Sharing the kinetic energy among the terms of the potential −0.5/r + 0.5r + 0.5r² + r⁴

In the continuum in three dimensions, H = −∇² + V(r) (ħ = 1, mass ½), with V(r) = −0.5/r + 0.5r + 0.5r² + r⁴. Bound the lowest level E for ℓ = 0, ℓ = 2 and ℓ = 4 by splitting H into four one-term problems. Errors, in brackets, are relative to the kinetic energy.

Bounds are rounded outwards (lower ones down, upper ones up), and the scaled levels ε are rounded down. Errors come from the printed numbers.

Give each term a share x of T = −∇². The lowest level of a sum is at least the sum of the lowest levels, which by scaling are 0.25ε/x for −0.5/r, 0.5^(2/3) x^(1/3) ε for 0.5r, √0.5 √x ε for 0.5r² and x^(2/3) ε for r⁴. Each ε is the level for coefficients of unit size. It depends on λ, where the centrifugal term is (λ² − ¼)/r². For −1/r, ε = −1/(1 + 2λ)². For r², ε = 2 + 2λ. Validated node counts bound ε from below in the other cases. The best shares make ⟨T⟩ equal in the pieces' own ground states. Next, λ²/r² can have its own shares y, so that a piece's kinetic part is proportional to x(−d²/dr² − 1/(4r²)) + yλ²/r², and its own λ is λ√(y/x). The best y make the pieces agree on ⟨1/r²⟩ too. Moments are uncertified, as is a piece's slack, which is its energy in the true state minus its lowest level. Errors are measured from the middle of the true level's interval.

For ℓ = 0, λ = 0.5, and the true level has 3.89821 < E < 3.89822, ⟨T⟩ ≈ 2.92 and ⟨1/r²⟩ ≈ 3.88. With ε = −0.25, 2.3381, 3 and 3.79967, equal shares give −0.250 + 0.928 + 1.061 + 1.508, or E ≥ 3.24 (23%), and ⟨T⟩ ≈ 1.00, 1.24, 2.12 and 4.02. Shares 0.146, 0.0689, 0.132 and 0.6531 give −0.4281 + 0.6038 + 0.7707 + 2.8602, or E ≥ 3.806 (3.2%), with ⟨T⟩ ≈ 2.93, 2.92, 2.92 and 2.92, and ⟨1/r²⟩ ≈ 5.86, 4.22, 3.89 and 3.52. With both kinds of share:
term | x | y | own λ | ε | level | ⟨1/r²⟩ | share of slack
−0.5/r | 0.071 | 0.27 | 0.97504 | −0.114904 | −0.4046 | 3.96 | 69%
0.5r | 0.064 | 0.0783 | 0.55305 | 2.39741 | 0.6041 | 3.96 | 9%
0.5r² | 0.13 | 0.128 | 0.49614 | 2.99227 | 0.7629 | 3.95 | 5%
r⁴ | 0.735 | 0.5237 | 0.42205 | 3.56306 | 2.9019 | 3.96 | 17%
This sums to E ≥ 3.864 (1.2%), so y removes 63% of the error. The radial function exp(−½(r/b)²) has ⟨H⟩ ≈ 1.5/b² − 0.56419/b + 0.56419b + 0.75b² + 3.75b⁴. At b = 0.715 that is 2.9341 − 0.7891 + 0.4034 + 0.3834 + 0.9801, so E ≤ 3.912 (0.47%). The radial function exp(−½(r/b)^2.1) has ⟨H⟩ ≈ 1.626797/b² − 0.581119/b + 0.543636b + 0.69234b² + 3.13535b⁴. At b = 0.746 that is 2.92318 − 0.77898 + 0.40555 + 0.38530 + 0.97105, so E ≤ 3.9061 (0.27%).

For ℓ = 2, λ = 2.5, and the true level has 11.86089 < E < 11.86090, ⟨T⟩ ≈ 7.70 and ⟨1/r²⟩ ≈ 0.846. With ε = −1/36, 4.24818, 7 and 10.8424, equal shares give −0.028 + 1.686 + 2.475 + 4.303, or E ≥ 8.43 (45%), and ⟨T⟩ ≈ 0.111, 2.25, 4.95 and 11.5. Shares 0.03, 0.0394, 0.103 and 0.8276 give −0.2315 + 0.9106 + 1.5886 + 9.5574, or E ≥ 11.825 (0.47%), with ⟨T⟩ ≈ 7.72, 7.70, 7.71 and 7.70, and ⟨1/r²⟩ ≈ 1.03, 0.913, 0.881 and 0.835. With both kinds of share:
term | x | y | own λ | ε | level | ⟨1/r²⟩
−0.5/r | 0.0074 | 0.0383 | 5.6875 | −0.00652989 | −0.22060 | 0.847
0.5r | 0.027 | 0.0455 | 3.2454 | 4.85288 | 0.91714 | 0.847
0.5r² | 0.086 | 0.112 | 2.8530 | 7.70597 | 1.59794 | 0.845
r⁴ | 0.8796 | 0.8042 | 2.3904 | 10.4153 | 9.56156 | 0.847
This sums to E ≥ 11.8560 (0.064%), so y removes 86% of the error. The radial function r² exp(−½(r/b)^2.3) has ⟨H⟩ ≈ 4.76036/b² − 0.345478/b + 0.779022b + 1.29282b² + 8.35043b⁴. At b = 0.786 that is 7.70539 − 0.43954 + 0.61231 + 0.79870 + 3.18712, so E ≤ 11.8640 (0.040%).

For ℓ = 4, λ = 4.5, and the true level has 20.85249 < E < 20.85250, ⟨T⟩ ≈ 13.5 and ⟨1/r²⟩ ≈ 0.527. With ε = −0.01, 5.79442, 11 and 19.3012, equal shares give −0.01 + 2.30 + 3.89 + 7.66, or E ≥ 13.8 (52%), and ⟨T⟩ ≈ 0.0400, 3.07, 7.78 and 20.4. Shares 0.0136, 0.0272, 0.0836 and 0.8756 give −0.1838 + 1.0978 + 2.2490 + 17.6653, or E ≥ 20.828 (0.18%), with ⟨T⟩ ≈ 13.5, 13.5, 13.5 and 13.5, and ⟨1/r²⟩ ≈ 0.601, 0.557, 0.543 and 0.524. With both kinds of share:
term | x | y | own λ | ε | level | ⟨1/r²⟩
−0.5/r | 0.0029 | 0.0159 | 10.537 | −0.00205234 | −0.17693 | 0.525
0.5r | 0.017 | 0.0301 | 5.9879 | 6.82042 | 1.10478 | 0.528
0.5r² | 0.065 | 0.0888 | 5.2597 | 12.5194 | 2.25697 | 0.527
r⁴ | 0.9151 | 0.8652 | 4.3756 | 18.7417 | 17.66531 | 0.527
This sums to E ≥ 20.8501 (0.018%), so y removes 90% of the error. The radial function r⁴ exp(−½(r/b)^2.4) has ⟨H⟩ ≈ 8.68004/b² − 0.284084/b + 0.91812b + 1.75202b² + 14.14372b⁴. At b = 0.803 that is 13.46141 − 0.35378 + 0.73725 + 1.12972 + 5.88066, so E ≤ 20.8553 (0.021%).